Delsarte–Yudin bounds for 104 particles on the sphere S⁶ with the long-range repulsion −r^(3/2)

N = 104 classical particles lie on the unit sphere in ℝ⁷, and r is the chord between two. The energy E sums −r^(3/2) over all 5356 pairs, and E₀ is its minimum.

Bounds are rounded outwards (lower ones down, upper ones up). Gaps come from the printed bounds, and shares of the gap are rounded so that they add up.

With t = x·y = 1 − r²/2, a pair has f(t) = −(2 − 2t)^(3/4). The zonal polynomials of S⁶ are P₁ = t, P₂ = (7t² − 1)/6, P₃ = (3t³ − t)/2, P₄ = (33t⁴ − 18t² + 1)/16, P₅ = (143t⁵ − 110t³ + 15t)/48, P₆ = (143t⁶ − 143t⁴ + 33t² − 1)/32, … By the addition theorem, each structure factor S_k = 1 + (1/52) Σ_pairs P_k(t) is a sum of squares. For h = Σ c_k P_k,
E = 5408 c₀ − 52 h(1) + Σ_pairs (f − h) + 52 Σ_(k≥1) c_k S_k,
so E₀ ≥ 5408 c₀ − 52 h(1) if h ≤ f and c₁, c₂, … ≥ 0.

Where should h touch f? The uniform moments are ⟨t^j⟩ = 0, 1/7, 0, 1/21, 0, 5/231, … If S₁ to S_m vanished, a particle's 103 partners would have Σ t^j = 104⟨t^j⟩ − 1 = −1, 97/7, −1, 83/21, −1, 289/231, … up to j = m. Rule m, the Gauss or Radau quadrature for these sums, puts w partners at each root t of a polynomial. As f's derivatives are nonnegative, its Hermite interpolant there is an h ≤ f. Each has c_k ≥ 0, and proves E₀ ≥ 52 Σ w f. The last column is the rule's own 1 + Σ w P_(m+1)(t), which no real configuration can make negative. All entries are calculated from the unrounded t and w.
m | polynomial | t (w) | f(t) | lower bound | S_(m+1)
1 | 103t + 1 | −0.010 (103) | −1.694 | −9074 | −16
2 | (t + 1)(119t − 15) | −1 (12.42), 0.126 (90.58) | −2.828, −1.520 | −8986.8 | −17
3 | 112t² + 7t − 15 | −0.399 (48.48), 0.336 (54.52) | −2.163, −1.237 | −8959.49 | −4.2
4 | (t + 1)(135t² − 16t − 15) | −1 (2.51), −0.279 (56.8), 0.398 (43.68) | −2.828, −2.023, −1.150 | −8956.68 | −3.5
5 | 207t³ + 63t² − 55t − 7 | −0.638 (15.41), −0.118 (53.95), 0.451 (33.64) | −2.435, −1.828, −1.073 | −8955.726 | 0.31
At m = 6 the rule needs w = −0.37 at t = −1. Rule 5 has S₇ = 3.2, S₈ = 1.8, S₉ = −0.74, S₁₀ = 0.68, S₁₁ = 1.6.

For an explicit h of degree 5, round the nodes to −0.65, −0.65, −0.1, −0.1, 0.45, 0.45 (doubled where h is tangent). Calculated unrounded and shown to 7 decimals, f's divided differences are
order 0: −2.4484174, −2.4484174, −1.8064128, −1.8064128, −1.0740995, −1.0740995
order 1: 1.112917, 1.167281, 1.2316451, 1.3314788, 1.4646811
order 2: 0.0988437, 0.1170257, 0.1815158, 0.2421861
order 3: 0.0330582, 0.0586274, 0.1103096
order 4: 0.0232447, 0.0469839
order 5: 0.021581
h = −2.4484174 + 1.112917(t + 0.65) + 0.0988437(t + 0.65)² + 0.0330582(t + 0.65)²(t + 0.1) + 0.0232447(t + 0.65)²(t + 0.1)² + 0.021581(t + 0.65)²(t + 0.1)²(t − 0.45)
= −1.681806 + 1.2610891t + 0.1566011t² + 0.0683029t³ + 0.0459048t⁴ + 0.021581t⁵
= −1.6572485 + 1.2871266 P₁ + 0.1556915 P₂ + 0.0566025 P₃ + 0.0222569 P₄ + 0.007244 P₅.
Here f − h = (t + 0.65)²(t + 0.1)²(t − 0.45)² f⁽⁶⁾(ξ)/720 ≥ 0, h(1) = −0.128327 and E₀ ≥ −8955.73.

Rule 5 violates S₉ ≥ 0. Linear programs go further, with h ≤ f proved in interval arithmetic.
degree | k > 5 held at S_k ≈ 0 | nearest shells t (w) with w ≥ 0.01, uncertified | lower bound | next S_k ≤ −0.002 (k ≤ 20) | seconds
9 | 9 | −0.437 (13.62), −0.079 (48.38), 0.457 (32.4) | −8955.687 | – | 0.04

The best of 100 numerical descents has, numerically, 104 inequivalent sites, with t from −0.866 to 0.599. Its verified energy gives −8955.687 ≤ E₀ ≤ −8955.533. Random positions average −8874.50, so the correlation energy (the amount that the upper bound saves) is 81.03. Relative to the correlation energy, the gap is 146% at degree 1, 39% at 2, 4.9% at 3, 1.4% at 4, 0.24% at 5 and 0.19% at 9.

Of the remaining gap of 0.154, Σ (f − h) supplies 65.8% (all shares are uncertified, and from unrounded values). Here the trial's pairs are assigned to the relaxed optimum's nearest shell in t:
r | partners, relaxed | partners, trial | share of gap
1.042 | 32.4 | 34.02 | 50.1%
1.469 | 48.4 | 43.06 | 10.5%
1.695 | 13.6 | 17.96 | 1.2%
1.843 | 8.59 | 7.96 | 4.0%
The S_k supply 34.2%. Forbidding P_k at degree 9 adds the last column to the relative gap. A 0 means zero within the solvers' tolerance.
k | c_k | relaxed S_k | trial S_k | share of gap | loss
1 | 1.29 | 0 | 3.1×10⁻¹¹ | under 0.1% | 4300%
2 | 0.156 | 0 | 3.9×10⁻⁶ | under 0.1% | 125%
3 | 0.0564 | 0 | 0.00012 | 0.2% | 31%
4 | 0.0221 | 0 | 0.0027 | 2.0% | 4.2%
5 | 0.00699 | 0 | 0.033 | 7.8% | 1.0%
6 | 0 | 0.60 | 1.2 | 0% | 0
7 | 0 | 2.7 | 2.2 | 0% | 0
8 | 0 | 1.7 | 1.0 | 0% | 0
9 | 0.00112 | 0 | 0.64 | 24.2% | 0.048%

No slack term can exceed the gap, so a ground state has S₁ ≤ 0.154/(52c₁) ≤ 0.0023, or |Σx| ≤ 0.49.